Order of two Bloch levels at k = (1/2, 0, 0) in a monoclinic lattice with space group P2

A particle in the infinite continuum has H = −∇² + V, with

V = 0.1 C₁ + 0.2 C₂ + 0.1 C₃ − 0.1 C₄
C₁ = cos x
C₂ = sin y
C₃ = cos z
C₄ = cos x cos y

The coordinates are the phases bᵢ·r of the cell's reciprocal basis, so ∇² = ∂x² + 0.5∂x∂z + 1.25∂y² + 1.5∂z², with energies in units of ħ²b₁²/2m. Reciprocal vectors G = (h, j, l) have integer entries, and |G|² = h² + 0.5hl + 1.25j² + 1.5l².

At Bloch vector k = (1/2, 0, 0), sector A is even under (x, y, z) → (−x, y, −z). Sector B is odd under (−x, y, −z). Bound their lowest levels, E_A and E_B, and Δ = E_B − E_A.

Bounds are rounded outwards (lower ones down, upper ones up). Percentages and bounds on Δ come from the printed numbers.

Term by term V ≥ −(0.1×1 + 0.2×1 + 0.1×1 + 0.1×1) = −0.5, and subdividing the cell proves V ≥ v = −0.424.

Sector A has symmetrized waves of kinetic energy 0.25, 1.5, 1.5, …, of which 13 are needed.

function | kinetic energy t | mean square
f₁ = cos(x/2) | 0.25 | 1/2
f₂ = cos(x/2) cos y | 1.5 | 1/4
f₃ = cos(x/2) sin y | 1.5 | 1/4
f₄ = cos(x/2 − z) | 1.5 | 1/2
f₅ = cos(x/2 + z) | 2 | 1/2
f₆ = cos(3x/2) | 2.25 | 1/2
f₇ = cos(x/2 − z) sin y | 2.75 | 1/4
f₈ = cos(x/2 + z) sin y | 3.25 | 1/4
f₉ = cos(3x/2) cos y | 3.5 | 1/4
f₁₀ = cos(3x/2) sin y | 3.5 | 1/4
f₁₁ = cos(x/2) cos 2y | 5.25 | 1/4
f₁₂ = cos(x/2) sin 2y | 5.25 | 1/4
f₁₃ = cos(3x/2) sin 2y | 7.25 | 1/4

C₁f₁ = (1/2) f₁ + (1/2) f₆
C₂f₁ = f₃
C₃f₁ = (1/2) f₄ + (1/2) f₅
C₄f₁ = (1/2) f₂ + (1/2) f₉
Vf₁ = 0.05 f₁ − 0.05 f₂ + 0.2 f₃ + 0.05 f₄ + 0.05 f₅ + 0.05 f₆ − 0.05 f₉
C₁f₃ = (1/2) f₃ + (1/2) f₁₀
C₂f₃ = (1/2) f₁ − (1/2) f₁₁
C₃f₃ = (1/2) f₇ + (1/2) f₈
C₄f₃ = (1/4) f₁₂ + (1/4) f₁₃
Vf₃ = 0.1 f₁ + 0.05 f₃ + 0.05 f₇ + 0.05 f₈ + 0.05 f₁₀ − 0.1 f₁₁ − 0.025 f₁₂ − 0.025 f₁₃

So f₁ has energy θ = 0.25 + 0.05 = 0.3, and squared couplings (after normalization) w₂ = 0.05²/2 = 0.00125, w₃ = 0.2²/2 = 0.02, w₄ = 0.05² = 0.0025, w₅ = 0.05² = 0.0025, w₆ = 0.05² = 0.0025 and w₉ = 0.05²/2 = 0.00125. Orthogonal to f₁ and f₃, H ≥ t + v ≥ 1.5 − 0.424 = 1.076. So E = 0.2755 is a lower bound if the Schur complement of H − E on f₁ and f₃ is nonnegative. Each other function lowers that by at most the product of its couplings over t + v − E, which leaves 1/2 × [[a, b], [b, c]], with
a = 0.0245 − 0.00375/0.8005 − 0.0025/1.3005 − 0.0025/1.5505 − 0.00125/2.8005 ≥ 0.01583
c = 0.63725 − 0.00125/2.0505 − 0.00125/2.5505 − 0.00125/2.8005 − 0.0053125/4.5505 − 0.0003125/6.5505 ≥ 0.63448
b = 0.1
As a > 0 and ac ≥ b², E_A ≥ 0.2755. From above, f₁ + u f₃ has energy (0.3 + 0.2 u + 0.775 u²)/(1 + 0.5 u²), and u = −0.16 gives E_A ≤ 0.2843.

Sector B starts at t = 0.25, 1.5, 1.5, …, of which 13 are needed.

function | t | mean square
g₁ = sin(x/2) | 0.25 | 1/2
g₂ = sin(x/2) sin y | 1.5 | 1/4
g₃ = sin(x/2) cos y | 1.5 | 1/4
g₄ = sin(x/2 − z) | 1.5 | 1/2
g₅ = sin(x/2 + z) | 2 | 1/2
g₆ = sin(3x/2) | 2.25 | 1/2
g₇ = sin(x/2 − z) sin y | 2.75 | 1/4
g₈ = sin(x/2 + z) sin y | 3.25 | 1/4
g₉ = sin(3x/2) sin y | 3.5 | 1/4
g₁₀ = sin(3x/2) cos y | 3.5 | 1/4
g₁₁ = sin(x/2) sin 2y | 5.25 | 1/4
g₁₂ = sin(x/2) cos 2y | 5.25 | 1/4
g₁₃ = sin(3x/2) sin 2y | 7.25 | 1/4

C₁g₁ = −(1/2) g₁ + (1/2) g₆
C₂g₁ = g₂
C₃g₁ = (1/2) g₄ + (1/2) g₅
C₄g₁ = −(1/2) g₃ + (1/2) g₁₀
Vg₁ = −0.05 g₁ + 0.2 g₂ + 0.05 g₃ + 0.05 g₄ + 0.05 g₅ + 0.05 g₆ − 0.05 g₁₀
C₁g₂ = −(1/2) g₂ + (1/2) g₉
C₂g₂ = (1/2) g₁ − (1/2) g₁₂
C₃g₂ = (1/2) g₇ + (1/2) g₈
C₄g₂ = −(1/4) g₁₁ + (1/4) g₁₃
Vg₂ = 0.1 g₁ − 0.05 g₂ + 0.05 g₇ + 0.05 g₈ + 0.05 g₉ + 0.025 g₁₁ − 0.1 g₁₂ − 0.025 g₁₃

Here θ = 0.25 − 0.05 = 0.2, and w₂ = 0.2²/2 = 0.02, w₃ = 0.05²/2 = 0.00125, w₄ = 0.05² = 0.0025, w₅ = 0.05² = 0.0025, w₆ = 0.05² = 0.0025 and w₁₀ = 0.05²/2 = 0.00125. Keeping g₁ and g₂, with E = 0.1763 below 1.5 − 0.424:
a = 0.0237 − 0.00375/0.8997 − 0.0025/1.3997 − 0.0025/1.6497 − 0.00125/2.8997 ≥ 0.01579
c = 0.63685 − 0.00125/2.1497 − 0.00125/2.6497 − 0.00125/2.8997 − 0.0053125/4.6497 − 0.0003125/6.6497 ≥ 0.63417
b = 0.1
As a > 0 and ac ≥ b², E_B ≥ 0.1763. From above, g₁ + u g₂ has energy (0.2 + 0.2 u + 0.725 u²)/(1 + 0.5 u²), and u = −0.16 gives E_B ≤ 0.1843.

So far −0.108 ≤ Δ ≤ −0.0912, which already puts B lower. Now let P project on a sector's n functions of least kinetic energy, listed above or not. Ritz's upper bound ignores the rest. Schur's lower bound keeps the couplings to them, but lowers V to −0.424 among them. Aronszajn's lowers W = V + 0.424 ≥ 0 to WP(PWP)⁻¹PW, and also bounds the second level, which Temple's inequality needs.

sector | n | Ritz (upper) | Schur | Aronszajn | Temple | (upper − best lower)/splitting | time
A | 1 | 0.300 | 0.266 | 0.268 | 0.261 | 32% | 4 ms
A | 4 | 0.2813 | 0.2773 | 0.2774 | 0.2759 | 3.9% | 4 ms
A | 9 | 0.27863 | 0.27811 | 0.27812 | 0.27739 | 0.51% | 4 ms
A | 21 | 0.2781853 | 0.2781817 | 0.2781817 | 0.2781664 | 0.0036% | 5 ms
A | 48 | 0.27818197 | 0.27818194 | 0.27818194 | 0.27818184 | 3.0×10⁻⁵% | 9 ms
B | 1 | 0.200 | 0.170 | 0.172 | 0.165 | 28% | 3 ms
B | 4 | 0.1814 | 0.1773 | 0.1774 | 0.1758 | 4.0% | 4 ms
B | 9 | 0.17861 | 0.17804 | 0.17804 | 0.17727 | 0.57% | 5 ms
B | 21 | 0.1781151 | 0.1781114 | 0.1781114 | 0.1780966 | 0.0037% | 5 ms
B | 48 | 0.17811168 | 0.17811165 | 0.17811165 | 0.17811154 | 3.0×10⁻⁵% | 8 ms

Hence −0.10007032 ≤ Δ ≤ −0.10007026, and B is lower. Among all the levels at this k (uncertified), E_A is band 2 and E_B is band 1.

First-order perturbation theory gives Δ = −0.1. Second order gives 0.3 − 0.02375/1.25 − 0.0025/1.75 − 0.0025/2 − 0.00125/3.25 ≈ 0.27794 for A, which is provably too low, by about 0.24% of |Δ|. For B it gives 0.2 − 0.02375/1.25 − 0.0025/1.75 − 0.0025/2 − 0.00125/3.25 ≈ 0.17794, which is provably too low, by about 0.17% of |Δ|.

Against E_A ≈ 0.2781819, at n = 9 the Ritz value, 0.2786251, is 0.0004432 too high and the Schur bound, 0.2781168, is 0.0000651 too low. The omitted part of the state has mean kinetic energy 3.6 and mean potential −0.01 (uncertified), where the bound assumes −0.424. Giving every omitted function the least of their kinetic energies, 3.25, makes the Schur bound 0.2780450, which multiplies its error by 2.1. Using the floor −0.5 instead makes the Schur bound 0.2781029, which multiplies its error by 1.2.